XY network of seven spins with a mode that reaches one spin

With Pauli matrices X, Y, Z, and no cut-off on the quanta, whose energy is the unit,
H = h + a†a + gV(a + a†), g = 0.8,
h = 0.5(X₁ + X₂ + X₃ + X₄ + X₅ + X₆ + X₇) − 0.25(X₁X₂ + Y₁Y₂ + X₂X₃ + Y₂Y₃ + X₂X₆ + Y₂Y₆ + X₂X₇ + Y₂Y₇ + X₃X₄ + Y₃Y₄ + X₃X₅ + Y₃Y₅ + X₄X₅ + Y₄Y₅),
V = Z₅.
Enclose the lowest energy E.

Bounds are rounded outwards (lower ones down, upper ones up). Gaps come from the printed numbers.

h has the lowest level −5.3839. With |A|² = A†A, dropping |a + gV|² leaves h − 0.64V² ≥ −6.024, where
V² = 1.
The bound ignores the commutators
C = [h, V] = −iY₅ + 0.5i(X₃Y₅ − Y₃X₅ + X₄Y₅ − Y₄X₅),
D = [V, C] = −2X₅ + X₃X₅ + Y₃Y₅ + X₄X₅ + Y₄Y₅,
C†C = 2 − X₃ − X₄ + 0.5(X₃X₄ + Y₃Y₄ − Z₃Z₅ − Z₄Z₅).

Eigenstates have ⟨[H, Va]⟩ = ⟨(C − V)a − gV²⟩ = 0. Adding cg times this and its adjoint turns the square into |a + g(1 − c)V − gcC|², and leaves h − g²[(1 + c²)V² − c(1 − c)D + c²C†C]. Its lowest level, a lower bound on E for any c, is at least −5.816 at c = 0.1, −5.760 at 0.15, −5.736 at 0.2, −5.743 at 0.25 and −5.782 at 0.3 (near the best of eleven values tried, 40 ms in all). For c = 0.2 the operator is
h − 0.6656V² + 0.1024D − 0.0256C†C = −0.7168 + 0.5(X₁ + X₂ + X₆ + X₇) + 0.5256(X₃ + X₄) + 0.2952X₅ − 0.25(X₁X₂ + Y₁Y₂ + X₂X₃ + Y₂Y₃ + X₂X₆ + Y₂Y₆ + X₂X₇ + Y₂Y₇) − 0.2628(X₃X₄ + Y₃Y₄) − 0.1476(X₃X₅ + Y₃Y₅ + X₄X₅ + Y₄Y₅) + 0.0128(Z₃Z₅ + Z₄Z₅).

The adiabatic bound works with the coordinate q = (a + a†)/2 instead. The zero-point energy of an oscillator of frequency κ gives a†a ≥ (1 − κ²)q² − (1 − κ)/2, and what is left can be minimized at each q. The lowest level of h + 1.6qV is concave in q, so it lies above its chords, and its slope is at most 1.6 in size. At q = 0, ±0.2, …, ±1 it is at least −5.384, −5.433, −5.568, −5.763, −5.998, −6.258. With κ = 0.45 the worst piece is −5.058 − 1.175q + 0.7975q² − 0.275, at q ≈ 0.737, so E ≥ −5.766. A finer and wider grid gives −5.763 at κ = 0.45, and a coherent state at q = 0.5 gives E ≤ −5.408.

Ritz gives −5.579 with 1 quantum, −5.618 with 2 and −5.62825 with 4. From below, E ≥ x if every 128×128 pivot Fₙ = h + n − x − (n + 1)g²VFₙ₊₁⁻¹V is positive, where a completed square shows Fₙ ≥ n/2 for large n. With that and Ritz at 16 quanta, E is in [−5.6284710, −5.6284709] (0.2 s). Relative to the shift from h's level (≈ 0.245) the gaps are 161% (square), 44% (commutator) and 55% (adiabatic).

uncertified means | h | D | C†C
lowest level at c = 0 | −5.38 | 4.25 | 4.66
at c = 0.2 | −5.38 | 4.20 | 4.65
Ritz state, with ⟨a†a⟩ ≈ 0.16 | −5.21 | 3.52 | 4.65

As g varies, with the lower bounds on the left:
g | square | commutator (c) | adiabatic (κ) | E | coherent state
0.2 | −5.424 | −5.406 (0.2) | −5.404 (0.96) | [−5.397, −5.396] | −5.383
0.4 | −5.544 | −5.472 (0.2) | −5.467 (0.85) | [−5.438, −5.437] | −5.383
0.6 | −5.744 | −5.582 (0.2) | −5.579 (0.65) | [−5.512, −5.511] | −5.383
0.8 | −6.024 | −5.736 (0.2) | −5.763 (0.45) | [−5.629, −5.628] | −5.408
1.2 | −6.824 | −6.185 (0.2) | −6.430 (0.2) | [−6.090, −6.089] | −5.976
1.6 | −7.944 | −7.126 (0.1) | −7.490 (0.1) | [−7.036, −7.035] | −7.014